A ladder of bounds on the lowest ¹A′, ³A′ and ³A″ levels of LiH₂³⁺ (triangle with sides R and 3R/2 at 120°, R = 1.25 bohr)

Two electrons move in the continuum around fixed nuclei: Li is a distance R from H(1) and H(2) is 3R/2 from it, at an angle of 120°, where R = 1.25. In atomic units Ĥ = h₁ + h₂ + 1/r₁₂, with h = −∇²/2 − 3/r_Li − 1/r_H(1) − 1/r_H(2). Energies omit the nuclear repulsion, 3/1.25 + 1/1.875 + 3/2.724 ≈ 4.035. The point group is Cs, with Li at (0.76, 0, 0), H(1) at (−0.37, −0.53, 0) and H(2) at (−1.91, 0.53, 0). In each of the sectors ¹A′ (totally symmetric), ³A′ and ³A″ (transforming like z), the levels are E₀ ≤ E₁ ≤ …, with each multiplet counted once. Enclose E₀.

Bounds are rounded outwards (lower ones and ρ down, upper ones up). Percentage gaps come from the printed numbers.

The simplest bound unites the centres. With the hydrogen-like g_A = −∇²/2 − 5/r_A, h = (3/5)g_Li + (1/5)g_H(1) + (1/5)g_H(2), so dropping the repulsion and filling each g's shells gives at least −25 for singlets (1s²) and −15.625 for triplets (1s 2s). The states of h below −1.02 are counted by the eigenvalues above 1 of its Birman–Schwinger kernel. Expanding that in 1518 Sturmians, with a bound on the rest, shows that eigenvalue number 14 is at most 0.968, so there are only 13: 9×a′ + 4×a″. Gaussian orbitals |i⟩ approximate those, and 8×a′ + 3×a″ more allow for correlation. Bounds on their residuals prove h ≥ Σ eᵢ|i⟩⟨i| − 1.02(1 − P), where P projects on all 24. These are the main ones used below, with their radius about the centre of charge, their mean inverse distance from each kind of centre (which shows where they sit) and their e:

orbital | √⟨r²⟩ | ⟨1/r_Li⟩ | ⟨1/r_H(1)⟩ | ⟨1/r_H(2)⟩ | e
1a′ | 0.923 | 2.98 | 0.84 | 0.37 | −5.686
2a′ | 1.25 | 0.88 | 1.39 | 0.60 | −2.806
3a′ | 1.67 | 0.76 | 0.71 | 0.56 | −2.171
1a″ | 1.63 | 0.83 | 0.67 | 0.38 | −2.095
4a′ | 2.2 | 0.77 | 0.53 | 0.40 | −1.872
5a′ | 2.2 | 0.63 | 0.54 | 0.90 | −1.742
2a″ | 2.5 | 0.48 | 0.49 | 0.47 | −1.316
3a″ | 2.7 | 0.44 | 0.44 | 0.34 | −1.173
4a″ | 3.5 | 0.41 | 0.37 | 0.26 | −1.058

¹A′ has 17·18/2 (a′⊗a′) + 7·8/2 (a″⊗a″) = 181 configurations. ³A′ has 17·16/2 (a′⊗a′) + 7·6/2 (a″⊗a″) = 157 configurations. ³A″ has 17·7 (a′⊗a″) = 119 configurations. Without repulsion a configuration has its bare energy, the sum of its e. A state with an electron outside P is only known to lie above −5.686 − 1.02 = −6.706, a ceiling on every bound from these orbitals. Bazley's projection restores part of the repulsion: by Cauchy–Schwarz, 1/r₁₂ is at least the operator that is (Q r₁₂ Q)⁻¹ on a set Q of configurations and 0 elsewhere, so that replacement lowers every level.

Alone in Q, a configuration is lifted by 1/⟨r₁₂⟩, which is less than its true ⟨1/r₁₂⟩, while the others stay at their bare energies. The lowest few are:

sector | configuration | bare | ⟨r₁₂⟩ | bare + 1/⟨r₁₂⟩ | ⟨1/r₁₂⟩
¹A′ | (1a′)² | −5.686 − 5.686 = −11.372 | 0.7352 | −10.01 | 1.86
¹A′ | 1a′ 2a′ | −5.686 − 2.806 = −8.492 | 1.525 | −7.84 | 0.896
¹A′ | 1a′ 3a′ | −5.686 − 2.171 = −7.857 | 1.689 | −7.26 | 0.791
¹A′ | 1a′ 4a′ | −5.686 − 1.872 = −7.558 | 1.841 | −7.01 | 0.768
³A′ | 1a′ 2a′ | −5.686 − 2.806 = −8.492 | 1.636 | −7.88 | 0.716
³A′ | 1a′ 3a′ | −5.686 − 2.171 = −7.857 | 1.779 | −7.29 | 0.684
³A′ | 1a′ 4a′ | −5.686 − 1.872 = −7.558 | 1.903 | −7.03 | 0.645
³A′ | 1a′ 5a′ | −5.686 − 1.742 = −7.428 | 2.424 | −7.02 | 0.513
³A″ | 1a′ 1a″ | −5.686 − 2.095 = −7.781 | 1.618 | −7.16 | 0.739
³A″ | 1a′ 2a″ | −5.686 − 1.316 = −7.002 | 2.617 | −6.62 | 0.463
³A″ | 1a′ 3a″ | −5.686 − 1.173 = −6.859 | 2.645 | −6.48 | 0.439
³A″ | 1a′ 4a″ | −5.686 − 1.058 = −6.744 | 3.196 | −6.43 | 0.392

With Q made of all configurations of the lowest orbitals (14 s in all), each sector's first two levels are bounded as follows:

orbitals | size of Q in ¹A′ | E₀ ≥ | E₁ ≥ | size of Q in ³A′ | E₀ ≥ | E₁ ≥ | size of Q in ³A″ | E₀ ≥ | E₁ ≥
1 | 1 | −10.012 | −8.492 | 0 | −8.492 | −7.857 | 0 | −7.781 | −7.002
2 | 3 | −9.989 | −7.857 | 1 | −7.881 | −7.857 | 0 | −7.781 | −7.002
3 | 6 | −9.987 | −7.809 | 3 | −7.881 | −7.558 | 0 | −7.781 | −7.002
4 | 7 | −9.985 | −7.808 | 3 | −7.881 | −7.558 | 3 | −7.163 | −7.002
6 | 16 | −9.954 | −7.790 | 10 | −7.865 | −7.291 | 5 | −7.158 | −7.002
9 | 31 | −9.949 | −7.781 | 22 | −7.859 | −7.287 | 14 | −7.153 | −6.859
13 | 55 | −9.948 | −7.780 | 42 | −7.858 | −7.277 | 36 | −7.142 | ceiling
18 | 106 | −9.884 | −7.757 | 88 | −7.842 | −7.269 | 65 | −7.135 | ceiling
24 | 181 | −9.804 | −7.727 | 157 | −7.828 | −7.251 | 119 | −7.110 | ceiling

For a normalized ψ of K symmetrized correlated Gaussians, λ = ⟨Ĥ⟩ is an upper bound and r = (Ĥ − λ)ψ is the residual. If λ < ρ ≤ E₁, then (Ĥ − E₀)(Ĥ − ρ) ≥ 0, which gives Temple's E₀ ≥ λ − ‖r‖²/(ρ − λ). Even with half its kinetic energy, h is certified to stay above −11. So with T the electrons' kinetic energy and any s > 0, Ĥ + c ≥ (T + s)/2 for c = 22 + s/2. Dividing the product by Ĥ + c discounts the residual's short wavelengths, and gives the weighted bound E₀ ≥ λ − μ(ρ + c)/(ρ − λ) for a certified μ ≥ 2⟨r|(T + s)⁻¹|r⟩. Both norms are rounded up far enough to cover the rounding of λ.

¹A′ has ρ = −7.727, s = 5 and c = 24.5:

K | λ | ‖r‖² | μ | Temple's bound | weighted bound | seconds
4 | −9.604 | 23.0 | 0.122 | −21.9 | −10.695 | 0.2
8 | −9.652 | 13.1 | 0.0304 | −16.46 | −9.917 | 0.4
16 | −9.6646 | 7.32 | 0.00581 | −13.45 | −9.7149 | 0.9
32 | −9.66679 | 3.10 | 0.000774 | −11.27 | −9.67349 | 2.1
64 | −9.667080 | 0.991 | 7.29×10⁻⁵ | −10.178 | −9.667711 | 5.1
128 | −9.6671071 | 0.438 | 5.94×10⁻⁶ | −9.893 | −9.6671585 | 14
256 | −9.66710902 | 0.304 | 9.79×10⁻⁷ | −9.824 | −9.66711749 | 49

In the last row ρ − λ = 1.94010902, so the weighted bound subtracts 9.79×10⁻⁷·16.773/1.94010902 ≤ 0.00000847.

³A′ has ρ = −7.251, s = 5 and c = 24.5:

K | λ | ‖r‖² | μ | Temple's bound | weighted bound | seconds
4 | −7.701 | 17.6 | 0.139 | −46.9 | −13.030 | 0.2
8 | −7.770 | 12.3 | 0.0749 | −31.5 | −10.260 | 0.4
16 | −7.806 | 7.33 | 0.0204 | −21.1 | −8.441 | 0.9
32 | −7.816 | 4.18 | 0.00417 | −15.22 | −7.944 | 2.2
64 | −7.8184 | 1.78 | 0.000550 | −10.96 | −7.8352 | 5.4
128 | −7.81870 | 0.765 | 6.23×10⁻⁵ | −9.17 | −7.82060 | 14
256 | −7.818725 | 0.340 | 9.69×10⁻⁶ | −8.418 | −7.819020 | 47

In the last row ρ − λ = 0.567725, so the weighted bound subtracts 9.69×10⁻⁶·17.249/0.567725 ≤ 0.000295.

³A″ has ρ = −6.706, s = 5 and c = 24.5:

K | λ | ‖r‖² | μ | Temple's bound | weighted bound | seconds
4 | −7.041 | 16.2 | 0.0937 | −55.4 | −12.019 | 0.3
8 | −7.080 | 7.07 | 0.0215 | −26.0 | −8.103 | 0.7
16 | −7.095 | 4.42 | 0.00631 | −18.5 | −7.384 | 1.6
32 | −7.0986 | 2.08 | 0.00121 | −12.40 | −7.1535 | 3.5
64 | −7.0992 | 1.06 | 0.000226 | −9.80 | −7.1095 | 7.9
128 | −7.09929 | 0.495 | 5.60×10⁻⁵ | −8.36 | −7.10183 | 21
256 | −7.099310 | 0.452 | 1.87×10⁻⁵ | −8.25 | −7.100157 | 69

In the last row ρ − λ = 0.393310, so the weighted bound subtracts 1.87×10⁻⁵·17.794/0.393310 ≤ 0.000847.

Here are the lower bounds together. In brackets is each one's gap to the best upper bound, relative to the ionization energy (the ion's ground energy, from a separate trial function, less this level's upper bound: −5.685 + 9.667 = 3.982 for ¹A′, −5.685 + 7.818 = 2.133 for ³A′, −5.685 + 7.099 = 1.414 for ³A″).

method | ¹A′ | ³A′ | ³A″
united centres | −25 (385%) | −15.625 (366%) | −15.625 (603%)
bare | −11.372 (43%) | −8.492 (32%) | −7.781 (48%)
Bazley, one configuration | −10.012 (8.7%) | −7.881 (2.9%) | −7.164 (4.6%)
Bazley, 24 orbitals | −9.804 (3.4%) | −7.828 (0.43%) | −7.110 (0.76%)
Temple | −9.824 (3.9%) | −8.418 (28%) | −8.25 (81%)
weighted | −9.66711749 (0.00021%) | −7.819020 (0.014%) | −7.100157 (0.060%)
E₀ ∈ | [−9.66711749, −9.66710902] | [−7.819020, −7.818725] | [−7.100157, −7.099310]

³A′ − ¹A′ is in [1.84808902, 1.84839249], and the first row whose bound on ³A′ proves that order is "bare". ³A″ − ¹A′ is in [2.56695202, 2.56780749], and the first row whose bound on ³A″ proves that order is "bare". Adding at least 4.034 for the centres puts ¹A′ above −5.634, at least 1.588 above separated ground-state Li⁺ + H⁺ + H⁺ (at most −(3 − 5/16)² ≤ −7.222, by a screened 1s² trial function). Adding at least 4.034 for the centres puts ³A′ above −3.786, at least 1.214 above separated ground-state Li²⁺ + H + H⁺ (−9/2 − 1/2 = −5). The lowest triplet is ³A′, as the same methods give ³A″ ≥ −7.100157. The last trial functions have these means, which are not bounds (Σ runs over the electrons, and equivalent centres are averaged):

state | kinetic energy | r₁₂ | 1/r₁₂ | Σ1/r_Li | Σ1/r_H(1) | Σ1/r_H(2)
¹A′ | 7.203 | 0.874 | 1.547 | 5.315 | 1.718 | 0.755
³A′ | 5.828 | 1.87 | 0.624 | 3.715 | 2.056 | 1.070
³A″ | 5.360 | 1.94 | 0.618 | 3.620 | 1.452 | 0.765